A conformal image of the disc, of degree 7 and with twofold symmetry

The region is the image of |z| < 1 under f = z + z³/3 + z⁵/20 + z⁷/28. Bound the lowest eigenvalue λ of the continuum −∇² with a hard wall.

Bounds are rounded outwards (lower ones down, upper ones up). Gaps and percentages come from the printed bounds.

Here f′ = 1 + z² + z⁴/4 + z⁶/4. As (1 − z²)f′ = 1 − 3z⁴/4 − z⁸/4 has a positive real part, f is close-to-convex and so one-to-one (Kaplan). Pulled back to the disc, with z = r exp(iθ), the problem is −∇²ψ = λ|f′|²ψ. The area is π(1 + 1/3 + 1/80 + 1/112) ≤ 1.35477π, so with j = 2.4048255…, Faber–Krahn gives λ ≥ j²/1.35477 ≥ 4.268. The trial state 1 − r² gives λ ≤ 1/(1/6 + 1/60 + 1/3360 + 1/8064) ≤ 5.443. The torsion function solves −∇²w₁ = |f′|² term by term:

source | term of w₁ | ∫source×w₁/π
1 | (1 − r²)/4 | 0.14663
r⁴ | (1 − r⁶)/36 | 0.02567
r⁸/16 | (1 − r¹⁰)/1600 | 0.00066
r¹²/16 | (1 − r¹⁴)/3136 | 0.00036
2r² × cos 2θ | (r² − r⁴)/6 × cos 2θ | 0.01546
r⁶/2 × cos 2θ | (r² − r⁸)/120 × cos 2θ | 0.00157
r¹⁰/8 × cos 2θ | (r² − r¹²)/1120 × cos 2θ | 0.00021
r⁴/2 × cos 4θ | (r⁴ − r⁶)/40 × cos 4θ | 0.00032
r⁸/2 × cos 4θ | (r⁴ − r¹⁰)/168 × cos 4θ | 0.00018
r⁶/2 × cos 6θ | (r⁶ − r⁸)/56 × cos 6θ | 0.00008

The last column adds up to m₁ ≤ 0.19114. The disc with the same torsional rigidity πm₁ has a lower level (Kohler-Jobin), so λ ≥ j²/√(8m₁) ≥ 4.6767. Iterate −∇²wₙ₊₁ = |f′|²wₙ exactly, with mₙ = ∫|f′|²wₙ/π and m₀ = area/π. Then wₙ has the energy m₂ₙ₋₁/m₂ₙ, an upper bound, and the variance m₂ₙ₋₂/m₂ₙ − (m₂ₙ₋₁/m₂ₙ)². From below, Payne–Rayner's (∫ψ)² ≥ (4π/λ)∫ψ² gives λ²ⁿ⁺¹ ≥ 4/m₂ₙ, and Temple can use λ₂ ≥ 8.53, twice Faber–Krahn's bound (Krahn–Szegő).

n | m₂ₙ₋₁ | m₂ₙ | variance | Payne–Rayner | Temple | upper | Temple's gap/upper | time so far
1 | 0.19113315 | 0.035935666 | 9.41 | 4.8103 | 2.388 | 5.319 | 55% | 2 ms
2 | 0.0069870099 | 0.0013676965 | 0.18 | 4.9341 | 5.056 | 5.109 | 1.0% | 10 ms
3 | 0.00026817953 | 5.2610137×10⁻⁵ | 0.0124 | 4.9806 | 5.0938 | 5.0975 | 0.073% | 50 ms

The best mixtures of the first two, three and four iterates put λ in [5.071, 5.101], [5.09601, 5.09647] and [5.096433, 5.096435]. Against the last upper bound, Faber–Krahn is 16% too low, and Kohler-Jobin 8.2%.